Testing the largest local energy for a quadratic-plus-quartic potential in five dimensions

(a) A particle in five dimensions has H = −∇² + V with V = 4r⁴ + r²/4 (ħ²/2m = 1). E₀ is its lowest energy with angular momentum ℓ = 1. Writing ψ = rYf(r), with Y a spherical harmonic, makes f a radial function in 7 dimensions, with ∇²f = f″ + 6f′/r and weight r⁶. Let φ > 0 stand for f and have −φ′/φ = W, where W = 3r/2 − 4r². Prove or refute the claim E₀ ≤ sup Hφ/φ.
(b) E₀ is its lowest energy with angular momentum ℓ = 3. Writing ψ = r³Yf(r), with Y a spherical harmonic, makes f a radial function in 11 dimensions, with ∇²f = f″ + 10f′/r and weight r¹⁰. The rest is as in (a).

Bounds are rounded outwards (lower ones down, upper ones up). Gaps and percentages come from the rounded numbers as printed.

(a) The local energy is U = Hφ/φ = V + div W − W², where div W = W′ + 6W/r. Here
  div W = 21/2 − 32r and W² = 16r⁴ − 12r³ + 9r²/4
  U = −12r⁴ + 12r³ − 2r² − 32r + 21/2
  21/2 − U = 12r⁴ − 12r³ + 2r² + 32r = 12r²(r − 2)² + 36r(r − 23/36)² + 623r/36 ≥ 0
so sup U ≤ 21/2 = 10.5. That would bound E₀ if φ were a trial state, but it is not normalizable.

The other half of Barta's inequality, E₀ ≥ inf U, holds for any other W too, and needs no decay. With W = ar, U = 4r⁴ + (1/4 − a²)r² + 7a, and inf U is largest near a = 3.06. For W = 3r,
  div W = 21 and W² = 9r²
  U = 4r⁴ − 35r²/4 + 21
  U − 97/6 = 4r⁴ − 35r²/4 + 29/6 = 4(r² − 35/32)² + 37/768 ≥ 0
so E₀ ≥ 97/6 > 16.16. That exceeds 21/2, so the claim is false.

Upper bound. The state f = e^(−ar²/2) has ⟨rⁿ⁺²⟩/⟨rⁿ⟩ = (n + 7)/(2a), and kinetic energy 7a/2. So ⟨H⟩ = 7a/2 + 63/a² + 7/(8a), which has a minimum near a = 3.33, and a = 3 gives E₀ ≤ 21/2 + 7 + 7/24 = 427/24 < 17.80.

So 16.16 ≤ E₀ ≤ 17.80, a gap of 9.4% of the height above the bottom of the well. Numerically (uncertified) E₀ ≈ 17.479. On the same scale the lower bound misses it by 7.5%, and the upper by 1.8%.

(b) The local energy is U = Hφ/φ = V + div W − W², where div W = W′ + 10W/r. Here
  div W = 33/2 − 48r and W² = 16r⁴ − 12r³ + 9r²/4
  U = −12r⁴ + 12r³ − 2r² − 48r + 33/2
  33/2 − U = 12r⁴ − 12r³ + 2r² + 48r = r(r − 2)²(12r + 12) + 24r³ + 2r² ≥ 0
so sup U ≤ 33/2 = 16.5. That would bound E₀ if φ were a trial state, but it is not normalizable.

With W = ar, U = 4r⁴ + (1/4 − a²)r² + 11a, and inf U is largest near a = 3.56. For W = 7r/2,
  div W = 77/2 and W² = 49r²/4
  U = 4r⁴ − 12r² + 77/2
  U − 59/2 = 4r⁴ − 12r² + 9 = 4(r² − 3/2)² ≥ 0
so E₀ ≥ 59/2 = 29.5. That exceeds 33/2, so the claim is false.

Upper bound. Take f = χ = r² e^(−5r²/2), so that f′/χ = 2/r − 5r. Averaging over the normalized χ², ⟨rⁿ⁺²⟩/⟨rⁿ⟩ = (n + 15)/10, so ⟨1/r²⟩ = 10/13, ⟨r²⟩ = 3/2 and ⟨r⁴⟩ = 51/20. Then
  kinetic = ⟨25r² − 20 + 4/r²⟩ = 75/2 − 20 + 40/13 = 535/26
  potential = ⟨4r⁴ + r²/4⟩ = 51/5 + 3/8 = 423/40
and E₀ ≤ 535/26 + 423/40 = 16199/520 < 31.16.

So 29.50 ≤ E₀ ≤ 31.16, a gap of 5.4% of the height above the bottom of the well. Numerically (uncertified) E₀ ≈ 31.010. On the same scale the lower bound misses it by 4.9%, and the upper by 0.48%.